A particle in a convex octagon

The vertices are A(5, 0), B(6, 0), C(9, 2), D(9, 3), E(4, 4), F(1, 4), G(0, 2) and H(0, 1). Bound the lowest eigenvalue λ of the continuum −∇² with hard walls.

Bounds are rounded outwards (lower ones down, upper ones up), and mean energies are rounded up.

Each side has a linear function d that vanishes on it, and a point's distance from it is d/|∇d|.

side | function | length | value at (4, 2) | length/distance
AB | d₁ = y | 1 | 2 | 1/2
BC | d₂ = 3y + 12 − 2x | √13 | 10 | 13/10
CD | d₃ = 9 − x | 1 | 5 | 1/5
DE | d₄ = 24 − x − 5y | √26 | 10 | 13/5
EF | d₅ = 4 − y | 3 | 2 | 3/2
FG | d₆ = 2x + 2 − y | √5 | 8 | 5/8
GH | d₇ = x | 1 | 4 | 1/4
HA | d₈ = x + 5y − 5 | √26 | 9 | 26/9

The area is S = 27, the perimeter P = 22.040, and the last column adds up to Q = 9.8639. As d₄ + d₈ = 19, the inradius is R ≤ 19/(√26 + √26) ≤ 1.864. With j = 2.4048255… the first zero of J₀, the classical inequalities for convex regions give:

name | inequality | bound
Hersch | λ ≥ (π/2R)² | 0.7101
Makai | λ ≥ (πP/4S)² | 0.4110
Faber–Krahn | λ ≥ πj²/S | 0.6729
Pólya–Szegő | λ ≤ j²Q/2S | 1.057
Pólya | λ ≤ (πP/2S)² | 1.645

Next, |∇ψ|² = (1/10)(∂xψ + 3∂yψ)² + (1/10)(3∂xψ − ∂yψ)². The longest chords in these directions are (19/16)×(1, 3) (between E and (45/16, 7/16)) and (22/9)×(3, −1) (between F and (25/3, 14/9)). On a chord t×v, the squared derivative along v costs at least π²/t², so λ ≥ π²(128/1805 + 81/4840) ≥ 0.8650.

Barta's bound is the infimum of −∇²φ/φ for a positive φ. With φ = d₁^0.1 d₂^0.3 d₃^0.8 d₄^0.8 d₅^0.2 d₆^0.8 d₇^0.2 d₈^0.9 that ratio is

0.09/d₁² + 2.73/d₂² + 0.16/d₃² + 4.16/d₄² + 0.16/d₅² + 0.8/d₆² + 0.16/d₇² + 2.34/d₈² − 0.18/(d₁d₂) + 0.8/(d₁d₄) + 0.04/(d₁d₅) + 0.16/(d₁d₆) − 0.9/(d₁d₈) − 0.96/(d₂d₃) + 6.24/(d₂d₄) + 0.36/(d₂d₅) + 3.36/(d₂d₆) + 0.24/(d₂d₇) − 7.02/(d₂d₈) − 1.28/(d₃d₄) + 2.56/(d₃d₆) + 0.32/(d₃d₇) + 1.44/(d₃d₈) − 1.6/(d₄d₅) − 3.84/(d₄d₆) + 0.32/(d₄d₇) + 37.44/(d₄d₈) − 0.32/(d₅d₆) + 1.8/(d₅d₈) − 0.64/(d₆d₇) + 4.32/(d₆d₈) − 0.36/(d₇d₈).

Exact Bernstein coefficients on 44 triangles show it to be at least 0.708. At (4.2, 2.1), where d = (2.1, 9.9, 4.8, 9.3, 1.9, 8.3, 4.2, 9.7), it is 0.7099. This bound is below Hersch's.

Crouzeix–Raviart elements prove λ₂ ≥ 1.51, so Temple's bound is mean − variance/(1.51 − mean). The trial states are d₁d₂d₃d₄d₅d₆d₇d₈ times a polynomial. The mean energy and variance below belong to the polynomial that is best for Temple, and Rayleigh's upper bound has its own.

degree | terms | mean | variance | Temple | Rayleigh | gap/Rayleigh | time
0 | 1 | 1.095 | 1.27 | no bound | 1.095 | – | 6 ms
1 | 3 | 1.071 | 1.20 | no bound | 1.070 | – | 7 ms
2 | 6 | 1.0071 | 1.06 | no bound | 0.9815 | – | 8 ms
4 | 15 | 0.9996 | 0.823 | no bound | 0.9552 | – | 10 ms
6 | 28 | 1.0024 | 0.644 | no bound | 0.9466 | – | 20 ms
8 | 45 | 1.0117 | 0.520 | no bound | 0.9431 | – | 40 ms

Lehmann–Goerisch with 1136 quintic finite-element functions gives 0.9393979 ≤ λ ≤ 0.9393985. At E, with 168.7°, ψ grows as r^1.07, but these polynomials as r².